Lower bounds from smaller clusters, for a negative biexciton with hole mass 10 and electron masses 5, 2 and 1

Five point charges move in continuous three-dimensional space, with H = Σ pᵢ²/2mᵢ + Σᵢ<ⱼ qᵢqⱼ/rᵢⱼ and ħ = 1. Particles 1 to 5 have charges +1, +1, −1, −1, −1 and masses 10, 10, 5, 2, 1. E is the bottom of the spectrum, at zero total momentum, with identical particles symmetric in space. Labels such as 13 name groups of particles. Bound E by splitting H.

Bounds are rounded outwards (lower ones down, upper ones up). Gaps, and percentages of them, come from the printed numbers.

If H is split into pieces, E is at least the sum of their ground energies. An attraction −g/r with kinetic energy νk²/2, where the momentum k is conjugate to the separation, has the ground energy −g²/(2ν). An isolated pair has ν = 1/mᵢ + 1/mⱼ:
attracting pairs | g | ν | energy alone
13, 23 | 1 | 0.3 | −5/3
14, 24 | 1 | 0.6 | −5/6
15, 25 | 1 | 1.1 | −5/11

Drop the repulsions (12, 34, 35, 45) and divide each particle's kinetic energy equally among its attractions. Rounded down, the pairs get ν₁₃ = ν₂₃ = 2/15; ν₁₄ = ν₂₄ = 0.2833; ν₁₅ = ν₂₅ = 8/15, so E ≥ −½[2 × 1/(2/15) + 2 × 1/0.2833 + 2 × 1/(8/15)] ≥ −12.9049. Better, particle 1 gives all to 13; 2 gives all to 23; 3 gives 0.5 to 13 and 0.5 to 23; 4 gives 0.5 to 14 and 0.5 to 24; 5 gives 0.5 to 15 and 0.5 to 25. Then ν₁₃ = ν₂₃ = 0.2; ν₁₄ = ν₂₄ = 0.25; ν₁₅ = ν₂₅ = 0.5, and E ≥ −½[2 × 1/0.2 + 2 × 1/0.25 + 2 × 1/0.5] = −11.0000.

At zero total momentum p₁ can be eliminated, and any combination Σcₙpₙ with cⱼ − cᵢ = 1 (and c₁ = 0) is conjugate to the separation of i and j. A semidefinite program picks
k₁₃ = 0.554p₂ + p₃ + 0.357p₄ + 0.369p₅, ν₁₃ = 0.237
k₁₄ = 0.248p₂ + 0.159p₃ + p₄ + 0.168p₅, ν₁₄ = 0.355
k₁₅ = 0.095p₂ + 0.063p₃ + 0.064p₄ + p₅, ν₁₅ = 0.574
k₂₃ = −0.554p₂ + 0.446p₃ − 0.197p₄ − 0.185p₅, ν₂₃ = 0.237
k₂₄ = −0.248p₂ − 0.088p₃ + 0.752p₄ − 0.079p₅, ν₂₄ = 0.355
k₂₅ = −0.095p₂ − 0.032p₃ − 0.03p₄ + 0.905p₅, ν₂₅ = 0.574
To three decimals, Σνk² is 0.2p₂² + 0.299p₃² + 0.598p₄² + 1.097p₅² + 0.199p₂·p₃ + 0.199p₂·p₄ + 0.199p₂·p₅ + 0.199p₃·p₄ + 0.199p₃·p₅ + 0.199p₄·p₅, and twice the kinetic energy is 0.2p₂² + 0.3p₃² + 0.6p₄² + 1.1p₅² + 0.2p₂·p₃ + 0.2p₂·p₄ + 0.2p₂·p₅ + 0.2p₃·p₄ + 0.2p₃·p₅ + 0.2p₄·p₅. Unrounded, the latter minus the former is positive semidefinite. So E ≥ −½[2 × 1/0.237 + 2 × 1/0.355 + 2 × 1/0.574] ≥ −8.7785.

A triple can also keep part of a repulsion. Each takes a positive part of the kinetic form, which fixes its three ν (rounded here, with their shares of the isolated values; the rest of each is spent in triples that lack that pair). Its energy is at least inf (hφ)/φ for its Hamiltonian h and any φ > 0 (Barta). Here log φ is a polynomial of 255 terms in compactified distances, and Bernstein expansions verify the infimum. With optimized shares:
134 (and likewise 234): potential −0.29/r₁₃ − 0.48/r₁₄ + 0.5/r₃₄, with ν₁₃ = 0.07834 (26%), ν₁₄ = 0.21462 (36%), ν₃₄ = 0.03393 (4.8%). Its pair 13 alone would have −0.5368, and the triple is above −0.54309.
135 (and likewise 235): potential −0.2/r₁₃ − 0.5/r₁₅ + 0.5/r₃₅, with ν₁₃ = 0.05318 (18%), ν₁₅ = 0.33240 (30%), ν₃₅ = 0.11966 (10%). Its pair 13 alone would have −0.3761, and the triple is above −0.38096.
145 (and likewise 245): potential −0.27/r₁₄ − 0.44/r₁₅ + 0.5/r₄₅, with ν₁₄ = 0.1118 (19%), ν₁₅ = 0.2968 (27%), ν₄₅ = 0.1533 (10%). Its pair 14 alone would have −0.3260, and the triple is above −0.32735.
123: potential −0.51/r₁₃ − 0.51/r₂₃ + 0.62/r₁₂, with ν₁₃ = 0.1559 (52%), ν₂₃ = 0.1559 (52%), ν₁₂ = 0.0008 (0.40%). Its pair 13 alone would have −0.8342, and the triple is above −0.83981.
124: potential −0.25/r₁₄ − 0.25/r₂₄ + 0.31/r₁₂, with ν₁₄ = 0.1425 (24%), ν₂₄ = 0.1425 (24%), ν₁₂ < 0.0001. Its pair 14 alone would have −0.2193, and the triple is above −0.21964.
125: potential −0.06/r₁₅ − 0.06/r₂₅ + 0.07/r₁₂, with ν₁₅ = 0.05554 (5.0%), ν₂₅ = 0.05554 (5.0%), ν₁₂ < 0.00001. Its pair 15 alone would have −0.03241, and the triple is above −0.03425.
So E ≥ −2 × 0.54309 − 2 × 0.38096 − 2 × 0.32735 − 0.83981 − 0.21964 − 0.03425 ≥ −3.5965.

From above, 300 correlated Gaussians give E ≤ −2.6110, in ball arithmetic. Relative to that energy:
pieces | E ≥ | gap | seconds
pairs, equal shares | −12.9049 | 394% | –
pairs, tuned shares | −11.0000 | 321% | –
pairs, mixed momenta | −8.7785 | 236% | 0.05
triples | −3.5965 | 38% | 150
Thus −3.5965 ≤ E ≤ −2.6110, from the row for triples. Triples close 84% of the gap that pairs leave.

The rest is uncertified. The triples' own trial energies add up to −3.5654, so up to about 3.2% of their gap comes from bounding them, and the rest from the splitting. With the repulsions dropped, the best triples would give about −8.44. In the Gaussian state the repulsion is 1.25 (12), 1.05 (34), 0.00631 (35) and 0.00631 (45), or 37% of the pairs' gap of 6.1675. Each triple's mean in that state exceeds its bound. The last column is the loss, relative to |E|, of the best splitting without that triple and its copies.
triple | mean | excess, over all copies | loss without it
134 (×2) | −0.38431 | 0.31756 | 28%
135 (×2) | −0.29593 | 0.17006 | 10%
145 (×2) | −0.23331 | 0.18808 | 9.6%
123 | −0.76931 | 0.07050 | 32%
124 | −0.10201 | 0.11763 | 6.0%
125 | 0.08733 | 0.12158 | under 0.5%

The relaxations' optimal ⟨1/r⟩, beside the Gaussian state's:
pairs | coupling | pairs' optimum | triples' optimum | Gaussians
12 | +1 | dropped | 0.40 | 1.25
13, 23 | −1 | 4.22 | 1.9 | 2.38
14, 24 | −1 | 2.82 | 1.1 | 1.38
15, 25 | −1 | 1.74 | 0.81 | 0.00631
34 | +1 | dropped | 0.019 | 1.05
35 | +1 | dropped | 0.045 | 0.00631
45 | +1 | dropped | not resolved | 0.00631